Sums of squares for the gap of an AKLT chain with biaxial anisotropy

On an infinite chain with the Cartesian spin-1 states |x⟩, |y⟩, |z⟩, Ω has amplitudes ⋯A(s₁)A(s₂)⋯, where
A(x) = [[0,1], [1,0]]
A(y) = [[0,2], [−2,0]]
A(z) = [[6,0], [0,−6]]
In H = Σhᵢ, each h projects 2 adjacent sites on the kernel of their density matrix in Ω. Bound the bulk gap Δ.

All bounds are rounded outwards (lower ones down, upper ones up). The percentage width comes from the printed bounds, as does the factor after “at least”, which is rounded down.

The entries of A(s₁)A(s₂) give the 2-site states that occur in Ω:
(1,1): |xx⟩ − 2|xy⟩ + 2|yx⟩ − 4|yy⟩ + 36|zz⟩
(1,2): −6|xz⟩ − 12|yz⟩ + 6|zx⟩ + 12|zy⟩
(2,1): 6|xz⟩ − 12|yz⟩ − 6|zx⟩ + 12|zy⟩
(2,2): |xx⟩ + 2|xy⟩ − 2|yx⟩ − 4|yy⟩ + 36|zz⟩
They span 4 of 9 dimensions. Products of length 2 span all 2×2 matrices and 3 sites have exactly 4 zero-energy states. So on any longer stretch those differ only by their end indices, and Ω is the infinite chain's only one. The range of h, split into the parts P that it does not mix, is the orthogonal complement, spanned by these vectors:
P₁: 4|xx⟩ + |yy⟩; 4|xx⟩ − 8|yy⟩ − |zz⟩
P₂: |xy⟩ + |yx⟩
P₃: |xz⟩ + |zx⟩
P₄: |yz⟩ + |zy⟩

The transfer map E(X) = ΣA(s)XA(s)ᵀ is [[36,5], [5,36]] on X₁₁,X₂₂ and [[−36,−3], [−3,−36]] on X₁₂,X₂₁. From (x + 39)(x + 33)(x − 31)(x − 41) = 0 its top eigenvalue is λ = 41, with left eigenvector L = diag(1, 1) and right R = diag(1, 1). The next in modulus is −39, so the correlation length is 20.0.

One site has density matrix [[1,0,0], [0,4,0], [0,0,36]]/41. A single mode Σₓe^(ikx)(Oₓ − ⟨O⟩)Ω is orthogonal to Ω, so Δ is at most its energy f/S, where f and S are the Fourier sums over all x of ⟨O₀†HOₓ⟩ and of the connected Cₓ = ⟨O₀†Oₓ⟩. Cₓ and S come from unrounded values. Leaving out each O that repeats a bound:
O | ⟨O⟩ | C₀, C₁, C₂ | f | k | S | Δ ≤
|x⟩⟨x| | 1/41 | 40/1681, 0, 0 | 0.024984 − 0.022606 cos k | 0 | 40/1681 | 0.1000
|x⟩⟨y| | 0 | 4/41, −4/1681, −0.00180 | 220576/2207153 − (178560/2207153) cos k | 0 | 16/205 | 10/41
|x⟩⟨z| | 0 | 36/41, −36/1681, 0.0172 | 0.8994 + 0.6425 cos k | π | 45/41 | 0.235
|y⟩⟨y| | 4/41 | 148/1681, 0, 0 | 0.10685 − 0.069239 cos k | 0 | 148/1681 | 0.428
|y⟩⟨z| | 0 | 36/41, −144/1681, 0.0815 | 0.9616 + 0.5803 cos k | π | 180/41 | 0.0869
|z⟩⟨x| | 0 | 1/41, −36/1681, 0.0172 | 0.00353 − 0.00234 cos k | π | 10/41 | 0.0241
|z⟩⟨y| | 0 | 4/41, −144/1681, 0.0815 | 0.0141 + 0.00492 cos k | π | 148/41 | 0.00255
|z⟩⟨z| | 36/41 | 180/1681, 0, 0 | 0.127 − 0.0871 cos k | 0 | 180/1681 | 0.373
Optimizing a plane wave of one tensor B that replaces the A's on 1, 2, 3, 4, 5 sites (8, 24, 72, 216, 648 parameters, 1 s) gives Δ ≤ 0.00125, 0.00125, 0.00125, 0.00125, 0.00125 at k = π.

Lower bounds. Let εₘ be the least nonzero level of m consecutive terms with open ends. Terms more than 1 apart commute, so their products are ≥ 0, and ‖h‖ ≤ 1. Squaring the block and adding its translates, as Knabe did, then gives Δ ≥ (mεₘ − 1)/(m − 1), which no length below makes positive. More flexibly, a semidefinite program makes Σᵢⱼhᵢhⱼ/(m − |i − j|) − γΣhᵢ/m + Y⊗1 − 1⊗Y ≥ 0 on the block, where Y acts on the excited states of m − 1 terms, within each class of strings that they connect. Over all translates Y cancels and only distant products are missing, so H² ≥ γH and Δ ≥ γ.
m | largest matrix | εₘ ≥ | unknowns in Y | γ | seconds
2 | 7 | 1/2 | 6 | none | <0.01
3 | 21 | 0.2932 | 78 | 0.000512 | 0.02
4 | 61 | 0.1915 | 780 | 0.000762 | 0.2
5 | 183 | 0.1347 | 7260 | 0.000907 | 47

What mattered at m = 4. Each version of that inequality is limited by a worst block state (uncertified), whose products at distance 0, 1, … add up to about the best γ, in units of its energy. With Y = 0 it has 14, 36, 36, 14% of its energy on successive terms, whereas Y forces equal shares.
version | % of its energy in the leading parts of h | products by distance | γ
Y = 0 | P₃: 74, P₂: 26, the rest: <1 | 1.000, −1.078, ≈0, ≈0 | none
no products beyond distance 1 | P₃: 74, P₂: 26, the rest: <1 | 1.0000, −0.9992 | 0.000762
full | P₃: 74, P₂: 26, the rest: <1 | 1.0000, −0.9992, ≈0, ≈0 | 0.000762
The best trial state puts 5, 9, 86, ≈0% of its energy in P₁, P₂, P₃, P₄.

So 0.000907 ≤ Δ ≤ 0.00125, a width of 27% of the upper bound. The level ε₅ exceeds Δ by a factor of at least 107. A ring of 9 sites has gap 0.0258 (uncertified), but these bounds are for the infinite chain.